A trapped atom with Weyl spin–orbit coupling

A spin-½ particle in three continuum dimensions has H = ½p² + ½r² + 2σ·p + 0.1σ·L, with Pauli matrices σ and ħ = m = 1. Enclose E, the third level of total angular momentum J = 5/2.

Bounds, including intermediate ones, are rounded outwards (lower ones down, upper ones up). Relative gaps and percentages come from the printed numbers.

The oscillator states (n, ℓ) in this sector have ℓ = 2 or 3, and energy 2n + ℓ + 3/2. On them σ·L = 2 and −4. The term in σ·p joins (n, 2) to (n, 3), with the squared element 4(n + 7/2), and (n, 3) to (n + 1, 2), with 4(n + 1). The sector is a chain with energies aᵢ and bonds bᵢ from i to i + 1:
i | n, ℓ | aᵢ | bᵢ²
0 | 0, 2 | 3.7 | 14
1 | 0, 3 | 4.1 | 4
2 | 1, 2 | 5.7 | 18
3 | 1, 3 | 6.1 | 8
4 | 2, 2 | 7.7 | 22
5 | 2, 3 | 8.1 | 12
6 | 3, 2 | 9.7 | 26
7 | 3, 3 | 10.1 | 16
8 | 4, 2 | 11.7 | 30
9 | 4, 3 | 12.1 | 20
10 | 5, 2 | 13.7 | 34
11 | 5, 3 | 14.1 | 24
12 | 6, 2 | 15.7 | 38
13 | 6, 3 | 16.1 | 28

Cutting the chain gives upper bounds. For lower bounds, Cauchy–Schwarz trades each bond b of the tail for shifts −w and −b²/w of its two sites. If the tail then stays above ε, there are at most as many levels below ε as negative pivots dᵢ = aᵢ − ε − bᵢ²/dᵢ₊₁.

Keep 6 sites, with w alternating between 3.5 and 4.9 from b₅ on. Site 6 becomes 9.7 − 4.9 − 12/3.5 ≥ 1.3, and site 7 becomes 10.1 − 3.5 − 26/4.9 ≥ 1.2. Every two sites these rise by 0.86 and 1.2. At ε = 1.2:
  d₅ = 6.9 − 3.5 ≈ 3.40
  d₄ = 6.5 − 22/3.40 ≈ 0.0294
  d₃ = 4.9 − 8/0.0294 ≈ −267
  d₂ = 4.5 + 18/267 ≈ 4.57
  d₁ = 2.9 − 4/4.57 ≈ 2.02
  d₀ = 2.5 − 14/2.02 ≈ −4.4
With two negative pivots, E ≥ 1.2. The plain cut at ε = 3.8 has
  d₅ = 4.3
  d₄ = 3.9 − 22/4.30 ≈ −1.21628
  d₃ = 2.3 + 8/1.21628 ≈ 8.8774
  d₂ = 1.9 − 18/8.8774 ≈ −0.1276
  d₁ = 0.3 + 4/0.1276 ≈ 31.6
  d₀ = −0.1 − 14/31.6 ≈ −0.54
With three negative pivots, E ≤ 3.8.

Keep 12 sites, with w alternating between 2.4 and 3.3 from b₁₁ on. Site 12 becomes 15.7 − 3.3 − 24/2.4 ≥ 2.400, and site 13 becomes 16.1 − 2.4 − 38/3.3 ≥ 2.184. Every two sites these rise by 0.33 and 0.79. At ε = 2.154:
  d₁₁ = 11.946 − 2.4 ≈ 9.546
  d₁₀ = 11.546 − 34/9.546 ≈ 7.9843
  d₉ = 9.946 − 20/7.9843 ≈ 7.44108
  d₈ = 9.546 − 30/7.44108 ≈ 5.51433
  d₇ = 7.946 − 16/5.51433 ≈ 5.04447
  d₆ = 7.546 − 26/5.04447 ≈ 2.39184
  d₅ = 5.946 − 12/2.39184 ≈ 0.92894
  d₄ = 5.546 − 22/0.92894 ≈ −18.137
  d₃ = 3.946 + 8/18.137 ≈ 4.38709
  d₂ = 3.546 − 18/4.38709 ≈ −0.55695
  d₁ = 1.946 + 4/0.55695 ≈ 9.128
  d₀ = 1.546 − 14/9.128 ≈ 0.012
With two negative pivots, E ≥ 2.154. The plain cut at ε = 2.166 has
  d₁₁ = 11.934
  d₁₀ = 11.534 − 34/11.934 ≈ 8.6849972
  d₉ = 9.934 − 20/8.6849972 ≈ 7.6311783
  d₈ = 9.534 − 30/7.6311783 ≈ 5.6027591
  d₇ = 7.934 − 16/5.6027591 ≈ 5.0782642
  d₆ = 7.534 − 26/5.0782642 ≈ 2.4141403
  d₅ = 5.934 − 12/2.4141403 ≈ 0.9632864
  d₄ = 5.534 − 22/0.9632864 ≈ −17.30448
  d₃ = 3.934 + 8/17.30448 ≈ 4.396308
  d₂ = 3.534 − 18/4.396308 ≈ −0.560345
  d₁ = 1.934 + 4/0.560345 ≈ 9.0725
  d₀ = 1.534 − 14/9.0725 ≈ −0.0091
With three negative pivots, E ≤ 2.166.

In exact arithmetic, with gaps relative to the oscillator energy 1:
sites | first w | lower | upper | relative gap | seconds
3 | 4.6 | −0.3 | 8.5 | 8.8 | 0.03
4 | 2.8 | 0.3 | 7.5 | 7.2 | 0.03
5 | 5 | 0.6 | 6.6 | 6.0 | 0.03
6 | 3.5 | 1.2 | 3.8 | 2.6 | 0.03
8 | 3.1 | 2.10 | 2.59 | 0.49 | 0.04
10 | 2.6 | 2.149 | 2.242 | 0.093 | 0.04
12 | 2.4 | 2.154 | 2.166 | 0.012 | 0.04
15 | 3.1 | 2.15526 | 2.15543 | 1.7e-4 | 0.04
18 | 2.2 | 2.15527119 | 2.15527198 | 7.9e-7 | 0.04
22 | 2.2 | 2.15527121211 | 2.15527121238 | 2.7e-10 | 0.04

The eigenstate's weights on sites 0 to 11 are about 0.0690, 0.0118, 0.1490, 0.1396, 0.0034, 0.0863, 0.1813, 0.1852, 0.0974, 0.0527, 0.0164 and 0.0060, with the rest further along (uncertified). Second-order perturbation theory from site 2 gives 5.7 + 4/1.6 − 18/0.4 ≈ −36.800, which is below the best lower bound by 3900% of 1.

The lowest level at four values of J:
J | without σ·p | lower | upper
1/2 | 1.5 | −1.42131 | −1.42130
3/2 | 2.6 | −1.05597 | −1.05596
5/2 | 3.7 | −0.59228 | −0.59227
7/2 | 4.8 | −0.06592 | −0.06591
Of these, J = 1/2 is the lowest.